Free energy of an odd eight-vertex model on the square lattice

Each edge of the infinite square lattice is empty (0) or carries a bond (1). A vertex has Boltzmann weight 1 with one bond; 2 with three bonds; and is otherwise forbidden. Bound κ = lim Z^(1/N), where Z sums these weights on a rectangle of N vertices, with the outgoing edges free. The free energy per vertex is −kT ln κ.

Bounds are rounded outwards (lower ones down, upper ones up). Gaps and percentages come from the printed numbers.

Let λₙ and μₙ be the growth factors of Z per row on an open strip and on a cylinder, with rows of n vertices. Building Z column by column instead uses a matrix S that is symmetric, because the weights are mirror symmetric. Rayleigh's principle for S, with half of a strip as trial vector, gives κ^(n−m) ≥ λₙ/λₘ for even m < n, and tr Sⁿ gives κⁿ ≤ μₙ for even n (Calkin–Wilf).

Each growth factor is the top eigenvalue of a transfer matrix T, in which a row stands for the n edges that lead to the next. Rows equivalent under spatial symmetry form one class. Entry (i, j) sums the weights of all rows of class j that can follow one of class i. Rows that are forbidden, or that nothing can follow, are left out.

With no vertices a row is one free edge, so λ₀ = 2.
Strip of 1, on 0, 1: T = [2 3; 3 4], so λ₁ = 3 + √10 ≈ 6.1623.
Strip of 2, on 00, 01, 11: T = [2 6 5; 3 9 6; 5 12 8] has the characteristic factor x³ − 19x² − 9x + 9, so λ₂ ≈ 19.439.
Cylinder of 2, joined both ways round, on 00, 01, 11: T = [2 0 5; 0 9 0; 5 0 8] has the characteristic factor x² − 10x − 9, so μ₂ = 5 + √34 ≈ 10.831.
Strip of 3, on 000, 001, 010, 011, 101, 111: T = [2 6 3 10 4 9; 3 8 5 15 6 10; 3 10 4 12 9 8; 5 15 6 16 10 12; 4 12 9 20 8 12; 9 20 8 24 12 16] maps (23, 31, 30, 41, 42, 57) to (1413, 1904, 1825, 2520, 2574, 3467), so 3467/57 ≤ λ₃ ≤ 2520/41. Numerically, λ₃ ≈ 61.204.
Cylinder of 3, on 000, 001, 011, 111: T = [0 9 0 9; 3 0 21 0; 0 21 0 12; 9 0 36 0] has the characteristic factor x⁴ − 981x² + 6561, so μ₃ ≈ 31.213.
Strip of 4, on 0000, 0001, 0010, 0011, 0101, 0110, 0111, 1001, 1011, 1111: T = [2 6 6 10 8 5 18 5 12 17; 3 9 9 12 12 9 27 6 18 18; 3 9 9 15 15 6 18 6 27 12; 5 12 15 25 20 8 24 8 30 20; 4 12 15 20 25 10 24 10 30 16; 5 18 12 16 20 8 24 17 24 20; 9 27 18 24 24 12 36 18 36 24; 5 12 12 16 20 17 36 8 24 20; 6 18 27 30 30 12 36 12 36 24; 17 36 24 40 32 20 48 20 48 32] maps (18, 24, 23, 32, 31, 31, 42, 33, 43, 58) to (3464, 4662, 4419, 6113, 5986, 5939, 8154, 6281, 8271, 11210), so 6281/33 ≤ λ₄ ≤ 4662/24. Numerically, λ₄ ≈ 192.73.
Cylinder of 4, on 0000, 0001, 0011, 0101, 0111, 1111: T = [2 0 20 8 0 17; 0 18 0 0 45 0; 5 0 41 20 0 20; 4 0 40 25 0 16; 0 45 0 0 72 0; 17 0 80 32 0 32] has the characteristic factor x² − 100x + 81, so μ₄ = 50 + √2419 ≈ 99.183.

Each eigenvalue lies between a Rayleigh quotient and the largest ratio (Tv)ᵢ/vᵢ of a positive vector (Collatz–Wielandt), and what follows uses those enclosures unrounded, or the exact values. The table skips some odd n, takes the best m, and gives the least gap so far in ln κ over the estimated entropy, Δ ≈ 0.605 per vertex.
n | m | κ ≥ | κ ≤ | gap/Δ | time
1 | 0 | 3.0811 | – | – | <0.01 s
2 | 0 | 3.1176 | 3.2911 | 9.0% | <0.01 s
3 | 2 | 3.1484 | – | 7.3% | <0.01 s
4 | 2 | 3.1487 | 3.1559 | 0.38% | <0.01 s
5 | 4 | 3.1489 | – | 0.37% | <0.01 s
6 | 4 | 3.14899 | 3.14944 | 0.024% | <0.01 s
8 | 6 | 3.149001 | 3.149033 | 0.0017% | <0.01 s
10 | 8 | 3.1490012 | 3.1490038 | 0.00014% | 0.01 s
12 | 10 | 3.14900127 | 3.14900149 | 1.2×10⁻⁵% | 0.04 s
14 | 12 | 3.149001273 | 3.149001292 | 1.0×10⁻⁶% | 0.1 s

Parity matters here: λ₂/λ₁ = 3.1545 exceeds κ and μ₃^(1/3) = 3.14857 is below κ. In ln κ, the row n = 4 lies 0.016% of Δ below the best lower bound and 0.36% above the best upper one, whereas the naive λ₄^(1/4) = 3.726 lies 28% above the upper.

Altogether 1.1470853463 ≤ ln κ ≤ 1.1470853525. Averaging each vertex weight independently, like Pauling, gives κ ≈ 4 × 12/16 = 3.0000, whose logarithm lies 8.0% of Δ below the lower bound.